The vorticity at which a superconducting ring nucleates in a non-uniform field

The linearized Ginzburg–Landau operator H = (−i∇ − A)² acts on the continuum ring 2/3 < r < 1, with ∂ψ/∂r = 0 at r = 2/3 and ∂ψ/∂r = 0 at r = 1. The field is B = 14 + 4r², in the hole too, so A_φ = 7r + r³. Which angular factor e^(imφ) has the lowest level E, and what is E?

Bounds are rounded outwards (lower ones down, upper ones up). Gaps come from the printed numbers.

The enclosed flux is Φ = 7r² + r⁴ quanta, and sector m has the potential (m − Φ)²/r². Since 268/81 ≤ Φ ≤ 8, any m < 3 or m > 8 has a higher potential everywhere than the nearer of those two, and can't be lowest. Put r = 2/3 + (1/3)x and call the radial function f(x). For f > 0 obeying the boundary conditions, a sector's lowest level lies within the range of Hf/f (Barta). When its numerator and denominator are expanded in x^j(1 − x)^(n − j), with n the larger degree, Hf/f is a weighted mean of the ratios of their coefficients. Numerical solutions suggest separating the sectors at 3.

m = 5: Hf = [−(26244 + 26244x + 6561x²)f″ − (13122 + 6561x)f′ + (18769 − 77816x + 56818x² + 47224x³ + 11839x⁴ + 1960x⁵ + 238x⁶ + 16x⁷ + x⁸)f]/(2916 + 2916x + 729x²), with f′(1) = 0 and f′(0) = 0.
  f = 33 + 7x² − 20x³ + 14x⁴ − 2x⁵, f′ = 14x − 60x² + 56x³ − 10x⁴,
  Hf/f = (251961 + 30228x + 1350277x² − 2274784x³ + 2318815x⁴ − 1540024x⁵ + 97331x⁶ + 324968x⁷ + 33797x⁸ − 886x⁹ − 901x¹⁰ − 272x¹¹ − 18x¹² − 2x¹³)/(96228 + 96228x + 44469x² − 37908x³ − 12393x⁴ + 20412x⁵ + 4374x⁶ − 1458x⁷).
The ratios are 251961/96228 ≈ 2.62, 3305721/1347192 ≈ 2.45, 21365971/8704989 ≈ 2.45, 86634157/34323507 ≈ 2.52, 240638485/92027502 ≈ 2.61, 478996403/177018696 ≈ 2.71, 700177461/251187156 ≈ 2.79, 759085155/266185602 ≈ 2.85, 608753691/210714534 ≈ 2.89, 355819959/123148512 ≈ 2.89, 147311217/51705783 ≈ 2.85, 41152779/14792139 ≈ 2.78, 7085880/2589408 ≈ 2.74, 590490/209952 ≈ 2.81, all below 3.

m = 3: Hf = [−(26244 + 26244x + 6561x²)f″ − (13122 + 6561x)f′ + (625 + 14200x + 85006x² + 49816x³ + 12163x⁴ + 1960x⁵ + 238x⁶ + 16x⁷ + x⁸)f]/(2916 + 2916x + 729x²).
  f = 4 − 3x² + 2x³, f′ = −6x + 6x²,
  Hf/f = (159964 − 21932x + 23221x² + 39816x³ − 177966x⁴ + 28404x⁵ + 64095x⁶ + 18510x⁷ + 3210x⁸ + 428x⁹ + 29x¹⁰ + 2x¹¹)/(11664 + 11664x − 5832x² − 2916x³ + 3645x⁴ + 1458x⁵).
The ratios are 159964/11664 ≈ 13.71, 1737672/139968 ≈ 12.41, 8601921/752328 ≈ 11.43, 25655925/2394036 ≈ 10.72, 51132798/5019165 ≈ 10.19, 71145702/7293645 ≈ 9.75, 70029279/7515261 ≈ 9.32, 48431601/5509053 ≈ 8.79, 22999950/2827791 ≈ 8.13, 7212726/973215 ≈ 7.41, 1397493/203391 ≈ 6.87, 137781/19683 ≈ 7.00, all above 3.

m = 4: Hf = [−(26244 + 26244x + 6561x²)f″ − (13122 + 6561x)f′ + (3136 − 31808x + 70912x² + 48520x³ + 12001x⁴ + 1960x⁵ + 238x⁶ + 16x⁷ + x⁸)f]/(2916 + 2916x + 729x²).
  f = 6 − 3x² + 2x³, f′ = −6x + 6x²,
  Hf/f = (176280 − 269580x + 101136x² + 274718x³ − 204346x⁴ + 8024x⁵ + 62465x⁶ + 18218x⁷ + 3212x⁸ + 428x⁹ + 29x¹⁰ + 2x¹¹)/(17496 + 17496x − 4374x² − 2916x³ + 3645x⁴ + 1458x⁵).
The ratios are 176280/17496 ≈ 10.08, 1669500/209952 ≈ 7.95, 7100736/1132866 ≈ 6.27, 18140042/3631878 ≈ 4.99, 31457094/7696053 ≈ 4.09, 39594690/11335221 ≈ 3.49, 37453887/11863017 ≈ 3.16, 26832789/8842041 ≈ 3.03, 14325336/4612383 ≈ 3.11, 5470416/1608903 ≈ 3.40, 1364688/338985 ≈ 4.03, 170586/32805 ≈ 5.20, all above 3.

m = 6: Hf = [−(26244 + 26244x + 6561x²)f″ − (13122 + 6561x)f′ + (47524 − 123824x + 42724x² + 45928x³ + 11677x⁴ + 1960x⁵ + 238x⁶ + 16x⁷ + x⁸)f]/(2916 + 2916x + 729x²).
  f = 31 + 22x² − 35x³ + 19x⁴ − 3x⁵, f′ = 44x − 105x² + 76x³ − 15x⁴,
  Hf/f = (318508 − 59408x + 2698022x² − 6303249x³ + 6315637x⁴ − 2427317x⁵ − 159980x⁶ + 379381x⁷ + 20746x⁸ − 5769x⁹ − 1896x¹⁰ − 445x¹¹ − 29x¹² − 3x¹³)/(90396 + 90396x + 86751x² − 37908x³ − 30618x⁴ + 21141x⁵ + 5103x⁶ − 2187x⁷).
The ratios are 318508/90396 ≈ 3.52, 4081196/1265544 ≈ 3.22, 26828750/8222391 ≈ 3.26, 110547353/32735745 ≈ 3.38, 306337817/88881867 ≈ 3.45, 596453677/173439306 ≈ 3.44, 841250388/249864021 ≈ 3.37, 876278763/268817292 ≈ 3.26, 679714038/215879499 ≈ 3.15, 391038678/127814112 ≈ 3.06, 163561842/54252180 ≈ 3.01, 47563605/15646527 ≈ 3.04, 8726130/2751246 ≈ 3.17, 774198/223074 ≈ 3.47, all above 3.

m = 7: Hf = [−(26244 + 26244x + 6561x²)f″ − (13122 + 6561x)f′ + (89401 − 169832x + 28630x² + 44632x³ + 11515x⁴ + 1960x⁵ + 238x⁶ + 16x⁷ + x⁸)f]/(2916 + 2916x + 729x²).
  f = 3 + 4x² − 4x³ + x⁴, f′ = 8x − 12x² + 4x³,
  Hf/f = (58251 − 194568x + 810910x² − 1034256x³ + 812818x⁴ − 99944x⁵ − 103124x⁶ + 6460x⁷ + 4630x⁸ + 1072x⁹ + 178x¹⁰ + 12x¹¹ + x¹²)/(8748 + 8748x + 13851x² − 5832x⁴ + 729x⁶).
The ratios are 58251/8748 ≈ 6.66, 504444/113724 ≈ 4.44, 2515228/687447 ≈ 3.66, 9188824/2544210 ≈ 3.61, 24725989/6391143 ≈ 3.87, 48405936/11430720 ≈ 4.23, 69303276/14870871 ≈ 4.66, 73084140/14138226 ≈ 5.17, 56490939/9728505 ≈ 5.81, 31184676/4718088 ≈ 6.61, 11610054/1529442 ≈ 7.59, 2598156/297432 ≈ 8.74, 262440/26244 ≈ 10.00, all above 3.

m = 8: Hf = [−(26244 + 26244x + 6561x²)f″ − (13122 + 6561x)f′ + (144400 − 215840x + 14536x² + 43336x³ + 11353x⁴ + 1960x⁵ + 238x⁶ + 16x⁷ + x⁸)f]/(2916 + 2916x + 729x²).
  f = 3 + 6x² − 4x³, f′ = 12x − 12x²,
  Hf/f = (118272 − 490056x + 1539864x² − 1506436x³ + 984635x⁴ + 207752x⁵ − 104512x⁶ − 33604x⁷ − 6409x⁸ − 856x⁹ − 58x¹⁰ − 4x¹¹)/(8748 + 8748x + 19683x² + 5832x³ − 7290x⁴ − 2916x⁵).
The ratios are 118272/8748 ≈ 13.52, 810936/104976 ≈ 7.72, 3144264/588303 ≈ 5.34, 9814700/2020059 ≈ 4.86, 24591291/4684554 ≈ 5.25, 45998469/7641378 ≈ 6.02, 62629335/8882136 ≈ 7.05, 61712685/7313328 ≈ 8.44, 43127640/4159674 ≈ 10.37, 20234124/1549854 ≈ 13.06, 5668704/338985 ≈ 16.72, 708588/32805 ≈ 21.60, all above 3.

So the ground state has m = 5. Polynomials fitted to flatten Hf/f about the numerical energies, checked exactly, for it and for m = 6, which lies about 0.529 higher:
degree | E ≥ | E ≤ | m = 6 level ≥ | ≤ | E's gap/splitting | seconds
3 | 0.3 | 8.1 | −0.1 | 10.0 | 15 | 0.01
4 | 2.30 | 3.18 | 2.7 | 3.8 | 1.7 | 0.02
6 | 2.720 | 2.733 | 3.217 | 3.296 | 0.025 | 0.02
8 | 2.7255 | 2.7270 | 3.2540 | 3.2572 | 0.0028 | 0.03
11 | 2.7262540 | 2.7262598 | 3.255541 | 3.255559 | 1.1e-5 | 0.05
15 | 2.7262568622 | 2.7262568649 | 3.2555502516 | 3.2555502608 | 5.1e-9 | 0.08

The candidate sectors' lowest levels are about 9.708 (m = 3), 4.829 (m = 4), 2.7263 (m = 5), 3.2556 (m = 6), 6.258 (m = 7) and 11.577 (m = 8). The commutator bound H ≥ B would claim 142/9, which is false here: it omits a boundary term.

The lowest sector as B is scaled:
factor | m | lower | upper
0.3 | 2 | 0.4821 | 0.4822
0.55 | 3 | 0.8057 | 0.8058
0.85 | 4 | 2.2269 | 2.2270
1 | 5 | 2.7262 | 2.7263
1.1 | 6 | 3.2015 | 3.2016